Jaynes–Cummings–Hubbard model on the ladder with unequal legs at filling 1/2

Each site of the infinite ladder with unequal legs (one leg of A sites and one of B sites) holds any number of photons a, and one two-level atom with lowering operator σ, so that n = a†a + σ†σ counts excitations. An A site (1/2 of all) has 2 AA bonds and 1 rung bond, and a B site has 2 BB bonds and 1 rung bond.
H = −Σ_AA K_ij − 2 Σ_BB K_ij − ½ Σ_rung K_ij + Σ u_i, with K_ij = a_i†a_j + h.c. and u = −20(a†σ + σ†a), to which B sites add 4n.
Bound e, the lowest energy per site at mean density ⟨n⟩ = 1/2.

Bounds and percentage ranges are rounded outwards (lower ends down, upper ends up), and the tail's coefficients down. Gaps and other percentages come from the printed numbers.

Anderson's bound writes H as a sum of overlapping cluster Hamiltonians h, each at least its lowest level. A chemical potential handles the density: replacing u by v = u + 18.4n shifts e by 9.2. Each h conserves N = Σ n, so small N can be diagonalized (levels at or near the minimum are rounded down, to certified floors). For the tail of large N, h is bounded by a sum of one-site floors, since ±K_ij ≤ n_i + n_j, and a tangent to the lower polariton, −20√n, gives u ≥ −45/4 − (80/9)n before the shift on B.
An AA bond has h = −K₁₂ + 0.4(v₁ + v₂). On |σ, σ⟩, |a, σ⟩, |a, a⟩, |aσ, 0⟩, |a², 0⟩ (symmetrized) it is [14.72, −8√2, 0, 0, 0; −8√2, 14.72, −8√2, −1, 0; 0, −8√2, 14.72, 0, −2; 0, −1, 0, 14.72, −8√2; 0, 0, −2, −8√2, 14.72]. For N = 0…2 the lowest levels are 0, −1.156, −1.5779. For whole n the floor is (631/225)n − 4.5 ≥ 2.8n − 4.5 on each end, so h ≥ 2.8N − 9, which is at least −0.6 from N = 3 on.
A BB bond has h = −2K₁₂ + (4/9)(v₁ + v₂). For N = 0…2 the lowest levels are 0, 0.011, 1.149. For whole n the floor is 4.0049n − 5 ≥ 3.9n − 5 on each end, so h ≥ 3.9N − 10, which is at least 1.7 from N = 3 on.
A rung bond, from A to B, has h = −½K₁₂ + 0.2v₁ + (1/9)v₂. For N = 0…3 the lowest levels are 0, −0.424, −0.24, 0.862. For whole n the floor is (631/450)n − 2.25 ≥ n − 2.25 on A and (811/810)n − 1.25 ≥ n − 1.25 on B, so h ≥ N − 3.5, which is at least 0.5 from N = 4 on.
So e ≥ −9.2 + 1/2 × (−1.5779) + 1/2 × 0 + 1/2 × (−0.424) ≥ −10.201.

For the star of bonds around an A site, let h be 0.54u + 9.84n at the centre, plus the mean of 0.41u + 8.08n − K over its 2 AA neighbours, plus 0.48u + 8.17n − 0.415K for its rung neighbour. For N = 0…8 the lowest levels are 0, −1.121, −1.289, −1.2996, −0.819, 1.173, 3.354, 5.733, 8.249. For whole n the floor is 3.625n − 6.075 ≥ 1.7n − 6.075 on the centre, (773/450)n − 2.30625 ≥ 1.7n − 2.30625 on each of 2 tips and (649/120)n − 5.4 ≥ 1.7n − 5.4 on one tip, so h ≥ 1.7N − 16.0875, which is at least −0.7875 from N = 9 on.
For the star of bonds around a B site, let h be 0.28u + 5.7n at the centre, plus the mean of 0.24u + 4.91n − 2K over its 2 BB neighbours, plus 0.05u + 0.86n − 0.085K for its rung neighbour. For N = 0…4 the lowest levels are 0, −0.1445, −0.117, 0.149, 0.572, and none is below 1.077 from there to N = 19. For whole n the floor is 2.2461n − 3.15 ≥ 0.32n − 3.15 on the centre, (521/600)n − 1.35 ≥ 0.32n − 1.35 on each of 2 tips and (119/360)n − 0.5625 ≥ 0.32n − 0.5625 on one tip, so h ≥ 0.32N − 6.4125, which is at least −0.0125 from N = 20 on.
The stars add up to H with u replaced by u + 18.78n, so e ≥ −9.39 + 1/2 × (−1.2996) + 1/2 × (−0.1445) ≥ −10.113.

Trial states bound e from above. The best Gutzwiller product of one-site states that was found has probabilities P(0), P(1), … ≈ 0.033, 0.964, 0.003, <0.001, … with |⟨a⟩| = 0.19 and |⟨σ⟩| = 0.15 on A, and 0.969, 0.031, <0.001, … with |⟨a⟩| = 0.13 and |⟨σ⟩| = 0.12 on B. From its unrounded amplitudes, on-site energy −9.92 and hopping −0.082 give e ≤ −10.002. Products of clusters of 2 sites, holding 1/2 of the AA bonds and 1/2 of the BB bonds, give −10.030. Matrix-product states of bond dimension 2, 4, 8 and 12 give −10.043, −10.077, −10.078 and −10.078.

In the table, a cluster's bonds first have equal weights within a class, each with its share of its ends. Then each u, n and bond gets its own weight. The chemical potential is optimized for every entry. Sectors up to the listed N (lower for a row's smaller clusters) are certified one by one, on symmetric states, which hold the lowest level by Perron–Frobenius. An asterisk means that the tail's floor is reached, so a higher N could do better. Gaps from the reweighted bounds to −10.078 are relative to T = 0.180, the size of the hopping energy in the matrix-product state.
clusters | sites | N ≤ | states in the largest sector | e ≥ (equal) | e ≥ (reweighted) | gap | seconds
bonds | 2, 2, 2 | 18 | 72 | −10.201 | −10.154* | 42% | 0.4
pairs of adjacent bonds of one class + rung bonds | 3, 3, 2 | 13 | 352 | −10.162 | −10.125* | 26% | 1
stars | 4, 4 | 17 | 6886 | −10.131* | −10.111* | 18% | 5
4-rings | 4 | 8 | 712 | −10.142 | −10.142 | 36% | 0.2
two 4-rings on one bond | 6 | 12 | 71596 | −10.108 | −10.104 | 14% | 13

Once averaged over the lattice's symmetries, a state has the same ⟨n⟩, ⟨u⟩ and ⟨K⟩ throughout each class, and reweighting exploits that. The optimum of the equally weighted two 4-rings on one bond has these uncertified averages:
part | averages | its best share of the class's u or K
α: 2 A sites of degree 2 | ⟨n⟩ = 0.98, ⟨u⟩ = −19.38 | 0.42
β: 1 A site of degree 3 | ⟨n⟩ = 0.97, ⟨u⟩ = −19.19 | 0.58
γ: 2 B sites of degree 2 | ⟨n⟩ = 0.03, ⟨u⟩ = −0.43 | 0.38
δ: 1 B site of degree 3 | ⟨n⟩ = 0.03, ⟨u⟩ = −0.41 | 0.62
2 AA bonds α–β | ⟨K⟩ = 0.37 | 1.00
2 rung bonds α–γ | ⟨K⟩ = 0.16 | 0.07
1 rung bond β–δ | ⟨K⟩ = 0.13 | 0.93
2 BB bonds δ–γ | ⟨K⟩ = 0.03 | 1.00
After reweighting, ⟨u⟩ = −19.18 on A sites, ⟨u⟩ = −0.52 on B sites, ⟨K⟩ = 0.36 on AA bonds, ⟨K⟩ = 0.15 on rung bonds and ⟨K⟩ = 0.04 on BB bonds. Leaving the weights of n, of u or of the bonds unoptimized gives −10.106, −10.106 or −10.107. With all weights free, also making equivalent sites agree on every P(n) up to n = 4 adds nothing visible. Thus −10.104 ≤ e ≤ −10.078, and the Gutzwiller bound is too high by 42% to 57% of T.

With the hopping scaled by s, using reweighted pairs of adjacent bonds of one class + rung bonds:
s | e ≥ | Gutzwiller e ≤
1/4 | −10.007 (limited by the tail) | −9.999
1/2 | −10.027 (limited by the tail) | −9.999
3/4 | −10.064 (limited by the tail) | −9.999
5/4 | −10.229 (limited by the tail) | −10.060
3/2 | −10.416 | −10.174
2 | −10.837 | −10.509
As e is concave in s, the true hopping energy at s = 1 is at least (−10.229 + 10.078)/0.25 = −0.604 and at most (−10.078 + 10.027)/0.5 = −0.102.